An image state above a dielectric film

A film of thickness d = 50 and permittivity 3 lies on a metal, so v = 0.125/z + 0.1875Σ (−0.5)ⁿ⁻¹/(z + 50n) over n ≥ 1. In atomic units H = −½ d²/dz² + V on the continuum z > 0, with a hard wall at 0 and V = −v. Enclose E, the lowest level.

Bounds are rounded outwards (lower ones down, upper ones up), and coefficients so as to raise the parabola. Gaps and percentages come from the printed numbers.

Near 0, v ≈ 0.125/z + 0.003041, and far out v ≈ 0.25/z − (25/6)/z². Since V ≥ −0.25/z, the Coulomb level with no nodes, n = 1, gives E ≥ −0.25²/(2·1²) = −1/32. V is concave in z², so it lies below the parabola −0.01425 + 0.00001643z² that touches at z = 16. Its frequency is ω = √0.00003286, so E ≤ −0.01425 + 1.5ω ≤ −0.00565.

The positive function ψ = z (z + 44)^(0.792) exp(−0.143z) has
  Hψ/ψ = V − 0.0102245 + 0.125/z + 0.131256/(z + 44) + 0.082368/(z + 44)².
Interval arithmetic shows that this exceeds −0.0103 everywhere, so by Barta's theorem E does too.
Some values, each from the unrounded v:
z | z·v | V | parabola | Hψ/ψ
0.3 | 0.126 | −0.420 | −0.0142 | −0.01024
1 | 0.128 | −0.128 | −0.0142 | −0.01024
3 | 0.134 | −0.0445 | −0.0141 | −0.01025
6 | 0.141 | −0.0235 | −0.0137 | −0.01025
9 | 0.148 | −0.0164 | −0.0129 | −0.01025
10 | 0.150 | −0.0150 | −0.0126 | −0.01025
20 | 0.167 | −0.00835 | −0.00768 | −0.01025
30 | 0.179 | −0.00598 | 5.37e-4 | −0.01025
60 | 0.202 | −0.00336 | 0.0449 | −0.01023

Temple's E ≥ ⟨H⟩ − variance/(ρ − ⟨H⟩) needs a floor ρ under all but one level. Counting nodes in a staircase below V gives ρ = −0.0036. The trial φ = z (1 − 0.015z)exp(−0.11z) has Hφ = z (−0.007475 + 0.00009075z)exp(−0.11z) + (V + 0.125/z)φ, so ⟨H⟩ ≈ 0.00825 − 0.01850 = −0.01025, the first term being kinetic, with variance 1.21e-8. Subtracting 1.21e-8/0.00665 gives E ≥ −0.01026.

Lehmann's and Ritz's bounds from z (1 + (α − 0.125)z)exp(−αz), with a geometric sequence of α chosen afresh in each row. The moments (uncertified) are Ritz's, and the variance is that of the mixture with the highest Temple bound. Gaps are relative to the binding at the best upper bound.
functions | first α | ratio | ⟨z⟩ | ⟨v⟩ | variance | lower | upper | gap/binding | seconds, given the α
1 | 0.11 | – | 11.5 | 0.0185 | 1.2e-8 | −0.0102509 | −0.0102490 | 1.9e-4 | 0.03
2 | 0.12 | 1.2 | 11.6 | 0.0185 | 3.3e-11 | −0.0102501085 | −0.0102501068 | 1.7e-7 | 0.02

So −0.0102501085 ≤ E ≤ −0.0102501068. Half of the variance comes from z < 33 with one function, and from z < 30 with 2. Relative to the binding energy, the earlier lower bounds fall short of the best upper one by 205% (Coulomb) and 0.49% (Barta). The state is bound by about 279 meV, 0.61 nm above the wall on average.

Varying d:
d | parabola | lower | upper
17.5 | −0.00772 | −0.013102 | −0.013101
35 | −0.00628 | −0.011044 | −0.011043
50 | −0.00565 | −0.010251 | −0.010250
70 | −0.00516 | −0.009654 | −0.009653
140 | −0.00441 | −0.008807 | −0.008806